Exactly solvable pieces for the SU(5) Heisenberg model on the pyrochlore lattice

SU(5) spins, each with five colours, sit on the infinite pyrochlore lattice (corner-sharing tetrahedra). Its 3D cell has four sites (A1 to A4), and A2(0,0,−1) is A2 shifted by (0,0,−1) cells. Each cell's twelve bonds are equivalent, with J = 1: A1–A2, A1–A2(0,0,−1), A1–A3, A1–A3(1,0,0), A1–A4, A1–A4(0,1,0), A2–A3, A2–A3(1,0,1), A2–A4, A2–A4(0,1,1), A3–A4, A3–A4(−1,1,0).
H = Σ J Pᵢⱼ counts each bond once, and Pᵢⱼ swaps two sites' colours. Bound the ground-state energy per site, e.

Decimal bounds are rounded outwards (lower ones down, upper ones up). Gaps and percentages come from the printed numbers.

Let p be the mean of ⟨P⟩ over the bonds. There are 3 bonds per site, so e = 3p. An operator inequality on a small piece, averaged over its symmetry copies, constrains p in any state. Minimizing e under such constraints gives a lower bound. A piece's sites are numbered as listed. The sum C of all swaps within a set equals Σ (column − row) over the boxes of its Young diagram, which has at most five rows, and subsets' diagrams combine by the Littlewood–Richardson rule. Diagrams are given by row lengths, in the order of the C terms.

Single bonds allow −1 ≤ p ≤ 1, so e ≥ −3, with the optimum p = −1.

Stars.
(a) On the six-arm star {A1, A2, A3, A4, A2(0,0,−1), A3(1,0,0), A4(0,1,0)}, P₁₂+P₁₃+P₁₄+P₁₅+P₁₆+P₁₇ = C(1…7) − C(2…7) has minimum −4, at [2,2,1³] [2,2,1,1] (C = −9, −5) and [3,1⁴] [3,1³] (C = −7, −3), and next −3, for example at [2³,1] [2³] (C = −6, −3). Its six bonds give 6p ≥ −4, which the last optimum's −6 violates.
By (a), e = (1/2)(6p) ≥ −2, now at p = −2/3.

Simplices gain nothing, as p = −2/3 still satisfies the one inequality kept for these pieces: 3p ≥ −3, from equal weights on the triangle {A1, A2, A4}.

Complete multipartite pieces gain nothing, as p = −2/3 still satisfies the one inequality kept for these pieces: 4p ≥ −4, from equal weights on the square {A1, A2, A3, A4} (opposite corners first).

Pieces with weighted inner bonds gain nothing, as p = −2/3 still satisfies both inequalities kept for these pieces: −3p ≥ −3, from weights 1 (2–3) and −2 (1–2, 1–3) on the triangle {A1, A2, A3}; and 3p ≥ −3, from weights 2 (1–2, 1–3) and −1 (2–3) on the triangle {A1, A2, A3}.

Trial states give upper bounds.
A group of n sites, antisymmetrized in n colours, has P = −1 inside. Between groups of n and m sites with s colours in common, ⟨P⟩ = s/(nm).
Colour {A1, A2, A3, A4} with 1,2,3,4, {A1(0,0,1), A2(0,0,1), A3(0,0,1), A4(0,0,1)} with 1,2,3,5 and {A1(0,0,2), A2(0,0,2), A3(0,0,2), A4(0,0,2)} with 1,2,4,5, and repeat by (1,0,0), (1,−1,1) and (0,1,2). Then p = (18 × (−1) + 15 × 3/16 + 3 × 1/4)/36 = −77/192, so e ≤ −77/64 < −1.2031.
Colour {A1, A2, A2(0,0,−1), A3(1,0,0), A4(0,1,0)} with 1,2,3,4,5, {A1(0,0,1), A2(0,0,1), A3(0,0,1), A4(0,0,1)} with 1,2,3,5 and {A1(0,0,2), A3(1,0,2), A4(0,1,2)} with 1,2,4, and repeat by (1,1,3), (1,0,0) and (0,1,0). Then p = (16 × (−1) + 3 × 1/6 + 11 × 1/5 + 3 × 1/4 + 3 × 1/3)/36 = −77/240, so e ≤ −77/80 = −0.9625.
Random colours have e = 3/5, and the first state gains 577/320 on that.

Each row keeps the pieces above it, except in the last column. Gaps run from the exact fractions above to the −77/64 of the first state, relative to that gain.
pieces added | inequalities kept for these pieces (the strongest for each left side) | e ≥ | gap | e ≥ from these and single bonds
single bonds | 2 | −3.0000 | 99.7% | −3.0000
stars | 1 | −2.0000 | 44% | −2.0000
simplices | 1 | −2.0000 | 44% | −3.0000
complete multipartite pieces | 1 | −2.0000 | 44% | −3.0000
pieces with weighted inner bonds | 2 | −2.0000 | 44% | −3.0000

So −2.0000 ≤ e ≤ −1.2031.

With unweighted pieces alone, the bound depends on the number of colours as follows:
colours | inequalities that decide | e ≥
3 | 6p ≥ −2 (six-arm star) | −1
4 | 6p ≥ −3 (six-arm star) | −3/2
5 | 6p ≥ −4 (six-arm star) | −2
6 | 6p ≥ −5 (six-arm star) | −5/2
8 | p ≥ −1 (bond) | −3